Order of two Bloch levels at U in an orthorhombic lattice with space group Pnnm

A particle in the infinite continuum has H = −∇² + V, with

V = −0.6 C₁ − 0.8 C₂ + 0.8 C₃
C₁ = cos x cos y
C₂ = cos x cos z
C₃ = sin x sin y cos z

The coordinates are the phases bᵢ·r of the cell's reciprocal basis, so ∇² = ∂x² + 1.5∂y² + 2∂z², with energies in units of ħ²b₁²/2m. Reciprocal vectors G = (h, j, l) have integer entries, and |G|² = h² + 1.5j² + 2l².

At Bloch vector k = (1/2, 0, 1/2), sector A is odd under (x, y, z) → (x + π, −y + π, z + π) and (−x, −y, −z). Sector B is odd under (−x + π, y + π, −z + π) and (x + π, −y + π, z + π). Bound their lowest levels, E_A and E_B, and Δ = E_B − E_A.

Bounds are rounded outwards (lower ones down, upper ones up), and each term in a sum's upper bound is rounded up. Percentages and bounds on Δ come from the printed numbers.

Term by term V ≥ −(0.6×1 + 0.8×1 + 0.8×1) = −2.2, and subdividing the cell proves V ≥ v = −1.41.

Sector A has symmetrized waves of kinetic energy 0.75, 2.25, 2.25, …, of which ten are needed.

function | kinetic energy t | mean square
f₁ = sin(x/2 + z/2) | 0.75 | 1/2
f₂ = cos(x/2 + z/2) sin y | 2.25 | 1/4
f₃ = sin(x/2 − z/2) cos y | 2.25 | 1/4
f₄ = sin(3x/2 − z/2) | 2.75 | 1/2
f₅ = sin(3x/2 + z/2) cos y | 4.25 | 1/4
f₆ = cos(3x/2 − z/2) sin y | 4.25 | 1/4
f₇ = sin(x/2 − 3z/2) | 4.75 | 1/2
f₈ = cos(x/2 − 3z/2) sin y | 6.25 | 1/4
f₉ = sin(3x/2 + 3z/2) | 6.75 | 1/2
f₁₀ = cos(3x/2 + 3z/2) sin y | 8.25 | 1/4

C₁f₁ = −(1/2) f₃ + (1/2) f₅
C₂f₁ = −(1/4) f₁ + (1/4) f₄ − (1/4) f₇ + (1/4) f₉
C₃f₁ = (1/4) f₂ − (1/4) f₆ + (1/4) f₈ − (1/4) f₁₀
Vf₁ = 0.2 f₁ + 0.2 f₂ + 0.3 f₃ − 0.2 f₄ − 0.3 f₅ − 0.2 f₆ + 0.2 f₇ + 0.2 f₈ − 0.2 f₉ − 0.2 f₁₀

So f₁ has energy θ = 0.75 + 0.2 = 0.95, and squared couplings (after normalization) w₂ = 0.2²/2 = 0.02, w₃ = 0.3²/2 = 0.045, w₄ = 0.2² = 0.04, w₅ = 0.3²/2 = 0.045, w₆ = 0.2²/2 = 0.02, w₇ = 0.2² = 0.04, w₈ = 0.2²/2 = 0.02, w₉ = 0.2² = 0.04 and w₁₀ = 0.2²/2 = 0.02. W = V − v is nonnegative with mean 1.61 in f₁, so Cauchy–Schwarz gives W ≥ |Wf₁⟩⟨Wf₁|/⟨f₁, Wf₁⟩ (Aronszajn). This rank-one term lifts the lowest level of −∇² + v from −0.66 to at least E, for any E between that and the next level, 0.84, at which Σ w/(t + v − E) ≤ 1.61²/(E + 0.66) − 1.61. At E = 0.62 the left side is 0.065/0.22 + 0.04/0.72 + 0.065/2.22 + 0.04/2.72 + 0.02/4.22 + 0.04/4.72 + 0.02/6.22 ≤ 0.296 + 0.056 + 0.030 + 0.015 + 0.005 + 0.009 + 0.004 = 0.415 and the right is at least 0.415, so E_A ≥ 0.62. V averages 0.2 in f₃, so f₁ + u f₃ has energy (0.95 + 0.3 u + 1.225 u²)/(1 + 0.5 u²), and u = −0.2 gives E_A ≤ 0.93.

Sector B starts at t = 0.75, 2.25, 2.25, …, of which ten are needed.

function | t | mean square
g₁ = cos(x/2 + z/2) | 0.75 | 1/2
g₂ = sin(x/2 + z/2) sin y | 2.25 | 1/4
g₃ = cos(x/2 − z/2) cos y | 2.25 | 1/4
g₄ = cos(3x/2 − z/2) | 2.75 | 1/2
g₅ = cos(3x/2 + z/2) cos y | 4.25 | 1/4
g₆ = sin(3x/2 − z/2) sin y | 4.25 | 1/4
g₇ = cos(x/2 − 3z/2) | 4.75 | 1/2
g₈ = sin(x/2 − 3z/2) sin y | 6.25 | 1/4
g₉ = cos(3x/2 + 3z/2) | 6.75 | 1/2
g₁₀ = sin(3x/2 + 3z/2) sin y | 8.25 | 1/4

C₁g₁ = (1/2) g₃ + (1/2) g₅
C₂g₁ = (1/4) g₁ + (1/4) g₄ + (1/4) g₇ + (1/4) g₉
C₃g₁ = (1/4) g₂ + (1/4) g₆ + (1/4) g₈ + (1/4) g₁₀
Vg₁ = −0.2 g₁ + 0.2 g₂ − 0.3 g₃ − 0.2 g₄ − 0.3 g₅ + 0.2 g₆ − 0.2 g₇ + 0.2 g₈ − 0.2 g₉ + 0.2 g₁₀

Here θ = 0.75 − 0.2 = 0.55, and w₂ = 0.2²/2 = 0.02, w₃ = 0.3²/2 = 0.045, w₄ = 0.2² = 0.04, w₅ = 0.3²/2 = 0.045, w₆ = 0.2²/2 = 0.02, w₇ = 0.2² = 0.04, w₈ = 0.2²/2 = 0.02, w₉ = 0.2² = 0.04 and w₁₀ = 0.2²/2 = 0.02. Now W has mean 1.21, and E = 0.35 lies between −0.66 and 0.84. The sum is 0.065/0.49 + 0.04/0.99 + 0.065/2.49 + 0.04/2.99 + 0.02/4.49 + 0.04/4.99 + 0.02/6.49 ≤ 0.133 + 0.041 + 0.027 + 0.014 + 0.005 + 0.009 + 0.004 = 0.233, against 1.21²/1.01 − 1.21 ≥ 0.239, so E_B ≥ 0.35. V averages −0.2 in g₃, so g₁ + u g₃ has energy (0.55 − 0.3 u + 1.025 u²)/(1 + 0.5 u²), and u = 0.2 gives E_B ≤ 0.53.

So far −0.58 ≤ Δ ≤ −0.09, which already puts B lower. Now let P project on a sector's n functions of least kinetic energy, listed above or not. Ritz's upper bound ignores the rest. Schur's lower bound keeps the couplings to them, but lowers V to −1.41 among them. Aronszajn's lowers W = V + 1.41 ≥ 0 to WP(PWP)⁻¹PW, and also bounds the second level, which Temple's inequality needs.

sector | n | Ritz (upper) | Schur | Aronszajn | Temple | (upper − best lower)/splitting | time
A | 1 | 0.95 | 0.58 | 0.62 | no bound | 81% | 4 ms
A | 3 | 0.91 | 0.78 | 0.79 | 0.48 | 30% | 4 ms
A | 7 | 0.865 | 0.843 | 0.844 | 0.777 | 5.2% | 5 ms
A | 17 | 0.84874 | 0.84817 | 0.84818 | 0.84455 | 0.14% | 6 ms
A | 41 | 0.848270 | 0.848257 | 0.848257 | 0.848088 | 0.0032% | 9 ms
A | 94 | 0.84825862 | 0.84825860 | 0.84825860 | 0.84825834 | 4.9×10⁻⁶% | 21 ms
B | 1 | 0.55 | 0.32 | 0.35 | −0.46 | 49% | 4 ms
B | 3 | 0.52 | 0.39 | 0.41 | 0.23 | 27% | 4 ms
B | 7 | 0.456 | 0.440 | 0.440 | 0.401 | 4.0% | 5 ms
B | 17 | 0.44376 | 0.44322 | 0.44323 | 0.44064 | 0.13% | 6 ms
B | 41 | 0.443305 | 0.443289 | 0.443289 | 0.443140 | 0.0040% | 9 ms
B | 94 | 0.44329020 | 0.44329017 | 0.44329017 | 0.44328990 | 7.4×10⁻⁶% | 23 ms

Hence −0.40496845 ≤ Δ ≤ −0.40496840, and B is lower. Among all the levels at this k (uncertified), E_A is shared by bands 3 and 4 and E_B is shared by bands 1 and 2.

First-order perturbation theory gives Δ = −0.4. Second order gives 0.95 − 0.065/1.5 − 0.04/2 − 0.065/3.5 − 0.04/4 − 0.02/5.5 − 0.04/6 − 0.02/7.5 ≈ 0.84513 for A, which is provably too low, by about 0.77% of |Δ|. For B it gives 0.55 − 0.065/1.5 − 0.04/2 − 0.065/3.5 − 0.04/4 − 0.02/5.5 − 0.04/6 − 0.02/7.5 ≈ 0.44513, which is provably too high, by about 0.45% of |Δ|.

Against E_A ≈ 0.84826, at n = 7 the Ritz value, 0.86456, is 0.01630 too high and the Schur bound, 0.84352, is 0.00474 too low. The omitted part of the state has mean kinetic energy 6.8 and mean potential −0.1 (uncertified), where the bound assumes −1.41. Giving every omitted function the least of their kinetic energies, 6.25, makes the Schur bound 0.84054, which multiplies its error by 1.6. Using the floor −2.2 instead makes the Schur bound 0.83896, which multiplies its error by 2.0.